Model of an ion on a combination sideband and a blue sideband: which of two sectors lies lower

A doublet (σz = ±1, σ₊ = σ₋† = |↑⟩⟨↓|) couples to untruncated oscillators a and b. In units of a's quantum,
H = a†a + b†b + 0.25σz + 0.2(abσ₊ + a†b†σ₋) + 0.8(a†σ₊ + aσ₋).
E₁ is the lowest energy among the states that H connects to |0,0,↓⟩ (no quanta in a, none in b), and E₂ the same for |0,1,↓⟩. Enclose E₂ − E₁.

Bounds are rounded outwards (lower ones down, upper ones up), and pivots are rounded down. Gaps come from the printed numbers.

First sector. abσ₊ annihilates |0,0,↓⟩, and a†σ₊ and a†b†σ₋ alternately generate |0,0,↓⟩, |1,0,↑⟩, |2,1,↓⟩, |3,1,↑⟩, |4,2,↓⟩, …. In this chain d(n) = ⟨n|H|n⟩ and β(n) = ⟨n−1|H|n⟩², counting sites from 0.
|2j,j,↓⟩: d(2j) = 2j + j − 0.25 = 3j − 0.25, β(2j) = 0.04j(2j).
|2j+1,j,↑⟩: d(2j+1) = (2j+1) + j + 0.25 = 3j + 1.25, β(2j+1) = 0.64(2j+1).
Thus d = −0.25, 1.25, 2.75, 4.25, 5.75, 7.25, 8.75, 10.25, … and β = 0, 0.64, 0.08, 1.92, 0.32, 3.2, 0.72, 4.48, ….

Second sector. abσ₊ annihilates |0,1,↓⟩, and a†σ₊ and a†b†σ₋ alternately generate |0,1,↓⟩, |1,1,↑⟩, |2,2,↓⟩, |3,2,↑⟩, |4,3,↓⟩, ….
|2j,j+1,↓⟩: d(2j) = 2j + (j+1) − 0.25 = 3j + 0.75, β(2j) = 0.04(j+1)(2j).
|2j+1,j+1,↑⟩: d(2j+1) = (2j+1) + (j+1) + 0.25 = 3j + 2.25, β(2j+1) = 0.64(2j+1).
Thus d = 0.75, 2.25, 3.75, 5.25, 6.75, 8.25, 9.75, 11.25, … and β = 0, 0.64, 0.16, 1.92, 0.48, 3.2, 0.96, 4.48, ….

In the first sector, ψ = (20, −9, 1) has Σψ² = 482 and Σdψ² = −100 + 101.25 + 2.75 = 4, and the links subtract 2(180√0.64 + 9√0.08) ≥ 293.09, so ⟨H⟩ ≤ (4 − 293.09)/482 ≤ −0.599. For any weight q > 0, a link can lower the energy by at most qψ(n)² + (β/q)ψ(n−1)², by a completed square. So H ≥ diag R, with R(n) = d(n) − q(n) − β(n+1)/q(n+1) and q(0) = 0. In the second sector, q(2j) = 1.25(j+1) and q(2j+1) = 1.25(2j+1) give, for n ≥ 1,
R(2j) = 3j + 0.75 − 1.25(j+1) − 0.512 = 1.75j − 1.012,
R(2j+1) = 3j + 2.25 − 1.25(2j+1) − 0.032(2j+2) = 0.436j + 0.936.
Beyond site 3, R(n) ≥ R(5) = 1.808 ≥ x = 0.393, so there the pivots of H − x, eliminated inwards by p(n) = d(n) − x − β(n+1)/p(n+1), are at least q(n). From q(4) = 3.75, rounding down:
p(3): 4.857 − 0.48/3.75 → 4.729
p(2): 3.357 − 1.92/4.729 → 2.95
p(1): 1.857 − 0.16/2.95 → 1.802
p(0): 0.357 − 0.64/1.802 → 0.001
All are positive, so E₂ ≥ 0.393 > −0.599 ≥ E₁.

Conversely, for E₂, ψ = (20, −9, 1) has Σψ² = 482 and Σdψ² = 300 + 182.25 + 3.75 = 486, and the links subtract 2(180√0.64 + 9√0.16) ≥ 295.2, so ⟨H⟩ ≤ (486 − 295.2)/482 ≤ 0.396. For E₁, q(2j) = 1.25(2j) and q(2j+1) = 1.25(2j+1) give
R(2j) = 3j − 0.25 − 1.25(2j) − 0.512 = 0.5j − 0.762,
R(2j+1) = 3j + 1.25 − 1.25(2j+1) − 0.032(j+1) = 0.468j − 0.032.
Beyond site 3, R(n) ≥ R(4) = 0.238 ≥ x = −0.602, and from q(4) = 5:
p(3): 4.852 − 0.32/5 → 4.788
p(2): 3.352 − 1.92/4.788 → 2.95
p(1): 1.852 − 0.08/2.95 → 1.824
p(0): 0.352 − 0.64/1.824 → 0.001
Hence 0.992 ≤ E₂ − E₁ ≤ 0.396 + 0.602 = 0.998.

With more digits, and the two gaps' sum relative to the splitting of about 0.996:
last site kept | E₁ | E₂ | both gaps/splitting | decided | time
1 | [−0.6018, −0.5965] | [0.393, 0.404] | 0.016 | yes | 5 ms
2 | [−0.60109, −0.60039] | [0.3943, 0.3958] | 0.0022 | yes | 7 ms
3 | [−0.6009165, −0.6009085] | [0.394659, 0.394692] | 4.1e-5 | yes | 6 ms
So 0.995567 ≤ E₂ − E₁ ≤ 0.995609 from the last row, against 1 without the coupling. The last row's upper states have ⟨a†a⟩ ≈ 0.164, ⟨b†b⟩ ≈ 0.00160 and ⟨σz⟩ ≈ −0.678, against ⟨a†a⟩ ≈ 0.171, ⟨b†b⟩ ≈ 1.00 and ⟨σz⟩ ≈ −0.671 (uncertified).

With the couplings scaled by λ:
λ | E₂ − E₁
0.25 | [0.999, 1.000]
0.5 | [0.999, 1.000]
0.75 | [0.998, 0.999]
1 | [0.995, 0.996]
1.25 | [0.991, 0.992]
1.5 | [0.984, 0.985]
2 | [0.962, 0.963]